Frustrating spins 1/2 on an 11-site fragment of the face-centred cubic lattice

All 11 sites have spin s = 1/2. H = Σ J Sᵢ·Sⱼ over 18 bonds:
J = 1 on 1–8, 2–9, 3–5, 3–8, 4–6, 4–9, 5–10, 6–11, 7–8, 7–9, 8–10, 9–11
J = x on 1–3, 1–10, 2–4, 2–11, 3–10, 4–11
As x rises from 0, bound the first point x* at which the ground state's total spin changes.

Bounds are rounded outwards (lower ones down, upper ones up), and the intercepts and slopes of the states' lines are rounded up. Percentages come from the printed bounds.

Write H = A + xB. For x ≤ 0, Lieb–Mattis applies to the sublattices {1,2,3,4,7,10,11} and {5,6,8,9}, of spins 7×1/2 = 7/2 and 4×1/2 = 2, so S = 3/2. Let E be the lowest energy with S = 3/2, and F that of the other 5 sectors. Certified diagonalization (<0.1 s) gives, at x = 0:
S | multiplets | energy ≥ | slope ⟨B⟩ ≤
1/2 | 132 | −4.649 | 1.263
3/2 | 165 | −4.824 | 1.305
5/2 | 110 | −3.563 | 1.377
7/2 | 44 | −2.225 | 1.467
9/2 | 10 | 0.257 | 1.491
The one sector left out has energy ≥ 2.999.

Split B into solvable pieces, with S(…) summing spins:
  0.5 S(1,3,10)² ≥ 0.5×(1/2)×(3/2) = 0.375; likewise S(2,4,11)²
Subtract the squares' s(s+1) terms, 3×0.75 = 2.25. So B ≥ 2×0.375 − 2.25 = −1.5. By Weyl, F ≥ −4.649 − 1.5x while E's state at x = 0 gives E ≤ −4.823 + 1.305x, so x* ≥ 0.174/2.805 ≥ 0.0620.

E and F are concave, so they lie above their chords and below their states' lines ⟨A⟩ + x⟨B⟩. The spin holds while one of E's lines is under F's chords, and has changed once one of F's lines is under E's chords. A coarse scan first finds the spin changed at x = 0.5, so start there.
x = 0.5: E ≥ −4.238 with line −4.714 + 0.955x, and F ≥ −4.291 (S = 1/2) with line −4.044 − 0.492x.
  −4.823 + 1.305x minus F's chord is −0.174 at 0 and 0.1205 at 0.5, so x* ≥ 0.5×0.174/0.2945 ≥ 0.29.
  −4.044 − 0.492x minus E's chord is 0.78 at 0 and −0.052 at 0.5, so x* ≤ 0.5×0.78/0.832 ≤ 0.47.
x = 0.4: E ≥ −4.34 with line −4.768 + 1.075x, and F ≥ −4.277 (S = 1/2) with line −4.386 + 0.276x.
  [0, 0.4] is safe: at worst, at 0.4, −4.338 < −4.277.
  −4.714 + 0.955x minus F's chord is −0.055 at 0.4 and 0.0545 at 0.5, so x* ≥ 0.4 + 0.1×0.055/0.1095 ≥ 0.450.
  −4.044 − 0.492x minus E's chord is 0.0992 at 0.4 and −0.052 at 0.5, so x* ≤ 0.4 + 0.1×0.0992/0.1512 ≤ 0.466.
x = 0.47: E ≥ −4.2666 with line −4.7341 + 0.995x, and F ≥ −4.2766 (S = 1/2) with line −4.0757 − 0.4274x.
  −4.7341 + 0.995x minus F's chord is −0.0591 at 0.4 and 0.01015 at 0.47, so x* ≥ 0.4 + 0.07×0.0591/0.06925 ≥ 0.4597.
  −4.0757 − 0.4274x minus E's chord is 0.09334 at 0.4 and −0.009978 at 0.47, so x* ≤ 0.4 + 0.07×0.09334/0.103318 ≤ 0.4633.
x = 0.461: E ≥ −4.2756 with line −4.7394 + 1.0063x, and F ≥ −4.2729 (S = 1/2) with line −4.0841 − 0.4092x.
  [0.4, 0.461] is safe: at worst, at 0.461, −4.275 < −4.273.
  −4.7394 + 1.0063x minus F's chord is −0.0025957 at 0.461 and 0.010161 at 0.47, so x* ≥ 0.461 + 0.009×0.0025957/0.0127567 ≥ 0.4628.
  −4.0757 − 0.4274x minus E's chord is 0.0028686 at 0.461 and −0.009978 at 0.47, so x* ≤ 0.461 + 0.009×0.0028686/0.0128466 ≤ 0.4631.

So 0.4628 ≤ x* ≤ 0.4631. The width is 0.065% of the lower end, and Weyl's bound reached 13% of that end. Classical spins start to cant near 0.333. Further diagonalization finds a ground state with S = 1/2 at x = 0.464, 0.5, 1, 1.5, 2, 3, 5 and 10.